An electron in a layer with a Coulomb-like wall potential and an electric field: Temple and Lehmann bounds

In effective atomic units, H = −½ d²/dz² + 1/z + 20z acts in the 1D continuum region 0 < z < 1, with ψ = 0 on both walls. The electric force is 20, towards the left wall. Enclose E, the lowest level.

Bounds, including intermediate ones, are rounded outwards (lower ones down, upper ones up). Gaps and percentages come from the printed numbers.

If E < ρ ≤ E₂, the second level, then (H − E)(H − ρ) ≥ 0. That gives Temple's E ≥ ⟨H⟩ − variance/(ρ − ⟨H⟩) whenever ⟨H⟩ < ρ. Since 1/z + 20z ≥ 8.93, and the second level without it is at least 19.73, E₂ ≥ 28.66. Rounding down, take ρ = 28.

Put z = x and write ψ = f(x). On 0 < x < 1,
  Hf = [−x f″ + (2 + 40x²)f]/(2x).
The measure is dx, and f needs f(0) = 0 and f(1) = 0. The first three basis functions are
  f₁ = x − x²,  Hf₁ = 2 − x + 20x² − 20x³
  f₂ = x² − x³,  Hf₂ = −1 + 4x − x² + 20x³ − 20x⁴
  f₃ = x³ − x⁴,  Hf₃ = −3x + 7x² − x³ + 20x⁴ − 20x⁵
i, j | ⟨fᵢ, fⱼ⟩ | ⟨fᵢ, Hfⱼ⟩ | ⟨Hfᵢ, Hfⱼ⟩
1, 1 | 1/30 | 7/12 | 227/21
1, 2 | 1/60 | 43/140 | 515/84
2, 2 | 1/105 | 17/84 | 1628/315
1, 3 | 1/105 | 13/70 | 5357/1260
2, 3 | 1/168 | 5/36 | 1292/315
3, 3 | 1/252 | 263/2520 | 5135/1386

Alone, f₁ has ⟨H⟩ = 35/2 ≈ 17.50 and variance 18.04. Subtracting 18.04/10.5 ≈ 1.72 gives E ≥ 15.78.
The 2×2 secular equation 7ε² − 364ε + 4184 = 0 has roots 17.153 and 34.848 (rounded up), so E ≤ 17.153. Lehmann's vector, which maximizes the Temple bound, is near
  f = 6f₁ − f₂ = 6x − 7x² + x³,
  Hf = 13 − 10x + 121x² − 140x³ + 20x⁴,
with ⟨H⟩ = 7357/424 ≈ 17.351 and variance 16.64. Subtracting 16.64/10.65 ≈ 1.562 gives E ≥ 15.78.
The 3×3 secular equation 6ε³ − 705ε² + 23956ε − 233212 = 0 has roots 17.044, 34.661 and 65.796 (rounded up), so E ≤ 17.044. Lehmann's vector is near
  f = f₁ + 2f₂ − 2f₃ = x + x² − 4x³ + 2x⁴,
  Hf = 13x + 4x² + 22x³ − 80x⁴ + 40x⁵,
with ⟨H⟩ = 1493/86 ≈ 17.360 and variance 6.390. Subtracting 6.390/10.64 ≈ 0.601 gives E ≥ 16.759.

More polynomials close the gap, which is given relative to Δ = E₂ − E ≈ 16.0:
functions | Ritz upper | Temple with Ritz's vector | Lehmann lower | gap/Δ | seconds
1 | 17.6 | 15.7 | 15.7 | 0.12 | 0.002
2 | 17.2 | 15.2 | 15.7 | 0.094 | 0.002
3 | 17.05 | 16.24 | 16.77 | 0.018 | 0.003
4 | 16.9885 | 16.9728 | 16.9812 | 4.6e-4 | 0.004
6 | 16.98801 | 16.98644 | 16.98735 | 4.1e-5 | 0.008
8 | 16.9879851 | 16.9879772 | 16.9879822 | 1.8e-7 | 0.01
11 | 16.98798497076 | 16.98798497004 | 16.98798497055 | 1.3e-11 | 0.02

The lower bound that each floor gives, with three functions (the last is min Hψ/ψ for a polynomial with one node):
floor | ρ | Lehmann
potential's minimum | 28.66 | 16.809
local energy | 32.9 | 16.970
At ρ = 28, raising the lower bound from 16.77 to 16.98798497055 closes 78% of the 3-function gap.

The lowest level of H + gz is concave in g, with slope ⟨z⟩. Local-energy bounds put it above 17.032632 at g = 0.1, above 16.943300 at g = −0.1 and below 16.987985 at g = 0. The two chords give 0.44647 ≤ ⟨z⟩ ≤ 0.44685.